Building the Kantorovich potential of five electrons on 11 sites of a simple cubic lattice

A finite lattice model has five electrons, at most one per site. The sites are A (1,0,0), B (0,0,1), C (0,1,1), D (1,1,1), E (0,0,2), F (1,0,2), G (2,0,2), H (3,0,2), J (0,1,2), K (1,1,2), L (3,0,3). The screened pair energy 100 exp(−r/3)/r is rounded to w = 72, 44, 32, 26, 21, 18, 14, 12, 11, 10, 8, 8 at squared distances r² = 1, 2, 3, 4, 5, 6, 8, 9, 10, 11, 13, 14. The mean occupations are ρ = A 0.2, B 0.2, C 0.3, D 0.5, E 0.3, F 0.5, G 0.5, H 0.9, J 0.4, K 0.9, L 0.3. A plan is a mixture of configurations (lists of occupied sites) with these means, and V is the least mean repulsion of any plan. No quantum state with these occupations has less.

The pair energies are
   B  C  D  E  F  G  H  J  K  L
A 44 32 44 21 26 21 14 18 21  8
B    72 44 72 44 21 11 44 32  8
C       72 44 32 18 10 72 44  8
D          32 44 32 18 44 72 12
E             72 26 12 72 44 11
F                72 26 44 72 21
G                   72 21 44 44
H                      11 21 72
J                         72 10
K                            18

Given any potential u on the sites, call a configuration's repulsion minus its sum of u its net energy. If c is the lowest of the 462 net energies, averaging gives V ≥ c + Σ u_i ρ_i. Start from the Hartree potential Σ_{j≠i} w_ij ρ_j, rounded: u = A 111, B 165, C 175, D 189, E 179, F 215, G 200, H 115, J 188, K 184, L 132. The lowest is BDGJL, with c = 280 − 165 − 189 − 200 − 188 − 132 = −594, so V ≥ −594 + 847.3 = 253.3.

If every lowest configuration has at most k electrons in a set S, but ρ(S) > k, raising u on S by δ gains δ(ρ(S) − k), until a fuller configuration ties. Each step scans many sets for an S with a large gain. It lists the configurations that are lowest, then one that ties with them soonest and its present net energy.
1. S = DHK has ρ = 2.3 but gets 1 from BDGJL. DEGKL has 2 there, at 335 − 189 − 179 − 200 − 184 − 132 = −549, so δ = 45. Now u = (111, 165, 175, 234, 179, 215, 200, 160, 188, 229, 132), c = −639, V ≥ 311.8.
2. S = ACJK has ρ = 1.8 but gets 1 from BDGJL, DEGKL. ADFHJ has 2 there, at 289 − 111 − 234 − 215 − 160 − 188 = −619, so δ = 20. Now u = (131, 165, 195, 234, 179, 215, 200, 160, 208, 249, 132), c = −659, V ≥ 327.8.
3. S = BFGHK has ρ = 3 but gets 2 from ADFHJ, BDGJL, DEGKL. BDGKL has 3 there, at 327 − 165 − 234 − 200 − 249 − 132 = −653, so δ = 6. Now u = (131, 171, 195, 234, 179, 221, 206, 166, 208, 255, 132), c = −671, V ≥ 333.8.
4. S = EFHJKL has ρ = 3.3 but gets at most 3 from ADFHJ, BDGJL, BDGKL, DEGKL. DFHJK has 4 there, at 424 − 234 − 221 − 166 − 208 − 255 = −660, so δ = 11. Now u = (131, 171, 195, 234, 190, 232, 206, 177, 219, 266, 143), c = −704, V ≥ 337.1.
5. S = BCGHJKL has ρ = 3.5 but gets at most 3 from ADFHJ, DEGKL, DFHJK. CEGHK has 4 there, at 335 − 195 − 190 − 206 − 177 − 266 = −699, so δ = 5. Now u = (131, 176, 200, 234, 190, 232, 211, 182, 224, 271, 148), c = −719, V ≥ 339.6.
6. S = FGHKL has ρ = 3.1 but gets 3 from CEGHK, CEGKL, DEGKL, DFHJK, DGJKL. CFHKL has 4 there, at 324 − 200 − 232 − 182 − 271 − 148 = −709, so δ = 10. Now u = (131, 176, 200, 234, 190, 242, 221, 192, 224, 281, 158), c = −749, V ≥ 340.6.
7. S = ABDGH has ρ = 2.3 but gets at most 2 from CEGHK, CEGKL, CFHKL, DEGKL, DFHJK, DGJKL. BGHJK has 3 there, at 349 − 176 − 221 − 192 − 224 − 281 = −745, so δ = 4. Now u = (135, 180, 200, 238, 190, 242, 225, 196, 224, 281, 158), c = −757, V ≥ 341.8.
8. S = AHL has ρ = 1.4 but gets 1 from BGHJK, CEGHK, DEGHK, DEGKL, DFHJK, DGHJK, DGJKL. ACFHK has 2 there, at 298 − 135 − 200 − 242 − 196 − 281 = −756, so δ = 1. Now u = (136, 180, 200, 238, 190, 242, 225, 197, 224, 281, 159), c = −758, V ≥ 342.2.
9. S = HKL has ρ = 2.1 but gets 2 from ACFHK, BGHJK, CEGHK, DEGHK, DEGKL, DFHJK, DFHJL, DGHJK, DGJKL. CFHKL has 3 there, at 324 − 200 − 242 − 197 − 281 − 159 = −755, so δ = 3. Now u = (136, 180, 200, 238, 190, 242, 225, 200, 224, 284, 162), c = −764, V ≥ 342.5.

The lowest configurations can now be mixed into ρ, and such a plan attains the bound:
probability | configuration | repulsion | sum of u
0.2 | ACFHK | 32 + 26 + 14 + 21 + 32 + 10 + 44 + 26 + 72 + 21 = 298 | 1062
0.2 | BGHJK | 21 + 11 + 44 + 32 + 72 + 21 + 44 + 11 + 21 + 72 = 349 | 1113
0.2 | DEGHK | 32 + 32 + 18 + 72 + 26 + 12 + 44 + 72 + 44 + 21 = 373 | 1137
0.1 | CFHKL | 32 + 10 + 44 + 8 + 26 + 72 + 21 + 21 + 72 + 18 = 324 | 1088
0.1 | DEGKL | 32 + 32 + 72 + 12 + 26 + 44 + 11 + 44 + 44 + 18 = 335 | 1099
0.1 | DFHJK | 44 + 18 + 44 + 72 + 26 + 44 + 72 + 11 + 21 + 72 = 424 | 1188
0.1 | DFHJL | 44 + 18 + 44 + 12 + 26 + 44 + 21 + 11 + 72 + 10 = 302 | 1066
Hence V = 0.2·298 + 0.2·349 + 0.2·373 + 0.1·324 + 0.1·335 + 0.1·424 + 0.1·302 = 342.5, which is 81.03 below the mean field, Σ_{i<j} w_ij ρ_i ρ_j = 423.53. Relative to that 81.03, the gap was 110% initially, 18% after step 2, 3.6% after step 5, 0.86% after step 7 and 0.37% after step 8.

A state with this density exceeds V by its mean net energy above c. The next configurations are BDGKL (2 above), DEHKL (2 above), AFHJK (3 above), BGJKL (3 above), BDFHK (4 above) and BDGHK (4 above), which ties with one other. So any state with this density, quantum or classical, whose repulsion is at most 342.7 has at least 90% of its probability on the ten lowest ones.